14 spins with all-to-all anisotropic exchange: bounds from sums of squares

14 spins ½ in a fully symmetric state have ferromagnetic couplings along x and antiferromagnetic ones along y, in a field (0, 0, 30). On the 15 states of S = 7, with [S_x, S_y] = iS_z,
H = −S_x² + 2 S_y² − 30 S_z.
Bound the lowest eigenvalue E.

Bounds are rounded outwards (lower ones down, upper ones up). Gaps and percentages come from the printed numbers, unless stated otherwise.

A coherent state along the unit vector n has ⟨S_x²⟩ = 45.5 n_x² + 3.5, so ⟨H⟩ = −45.5 n_x² + 91 n_y² − 210 n_z + 3.5. At n = (0, 0, 1), E ≤ −206.50. At the unrounded minimum the curvatures of ⟨H⟩/S are 17.00 and 56.00, so harmonic fluctuations would lower its −206.500 by (√56.00 − √17.00)²/4, to −209.323 (uncertified). With m the projection on the unrounded best n, the states m = 6 and 5 lie 36.5 and 72.0 above m = 7, and |⟨7|H|5⟩| ≈ 14.3. Mixing m ≥ 5 gives E ≤ −209.239, m ≥ 3 gives E ≤ −209.478 and m ≥ −1 gives E ≤ −209.492.

Berezin–Lieb. H is an integral over coherent-state projectors, which resolve the identity, of a function found by S_x → 8 n_x and S_x² → 8·8.5 n_x² − 4. So E is at least that function's minimum on the sphere. The function is −68 n_x² + 136 n_y² − 240 n_z − 4. Adding 119.68 (n² − 1) and completing squares, E ≥ −4 − 119.68 − 120²/119.68 ≥ −244.01.

Real squares. Adding 2 times the Casimir S_x² + S_y² + S_z² = 56 gives H + 112 = S_x² + 4 S_y² + 2 S_z² − 30 S_z. Completing each square, E ≥ −112 − 15²/2 ≥ −224.50. Equality would need the sharp values S_x = 0, S_y = 0 and S_z = 7.5, against ΔS_x ΔS_y ≥ |⟨S_z⟩|/2 = 3.75.

Complex squares are positive too, and bring in the commutators:
A = S_x + 2 iS_y, A†A = S_x² + 4 S_y² − 2 S_z,
B = 2 S_z − 14, B†B = 4 S_z² − 56 S_z + 196.
With 2 times the Casimir,
H + 112 = S_x² + 4 S_y² + 2 S_z² − 30 S_z = A†A + B†B/2 − 14²/2.
So E ≥ −112 − 14²/2 ≥ −210.00.

Diagonalization gives E ≤ −209.49286, which is about 2.99 below the best coherent state's −206.500. Gaps are shares of that 2.99. The ground state's unrounded moments give ⟨A†A⟩ ≈ 0.10 and ⟨B†B/2⟩ ≈ 0.41. The harmonic estimate is too high by 5.7%. The best sums of squares of polynomials of degree d in the spin give these bounds, beside the (uncertified) moments of their dual solutions. Each row has its own certificate, which isn't printed, so d = 1 can beat the rounded squares above.
d | operators | E ≥ | gap | ⟨S_x²⟩ | ⟨S_y²⟩ | ⟨S_z²⟩ | ⟨S_z⟩ | time
1 | 4 | −209.97414 | 16% | 6.81 | 1.74 | 47.45 | 6.89 | 30 ms
2 | 9 | −209.49288 | 0.00067% | 6.15 | 1.94 | 47.91 | 6.91 | 70 ms
exact | – | −209.49287 | – | 6.15 | 1.94 | 47.91 | 6.91 | –

For other spins, with the linear terms multiplied by S/7, the energy, that scale and each method's gap are below. The row S = 7 uses the figures above, and the others unrounded ones.
S | E ≤ | scale | Berezin–Lieb | real squares | d = 1 | d = 2
7/2 | −52.12 | 1.38 | 1281% | 538% | 33% | ≤0.01%
7 | −209.49 | 2.99 | 1154% | 502% | 16% | 0.00067%
14 | −839.25 | 6.25 | 1092% | 484% | 7.9% | ≤0.01%
28 | −3358.78 | 12.8 | 1062% | 475% | 3.9% | ≤0.01%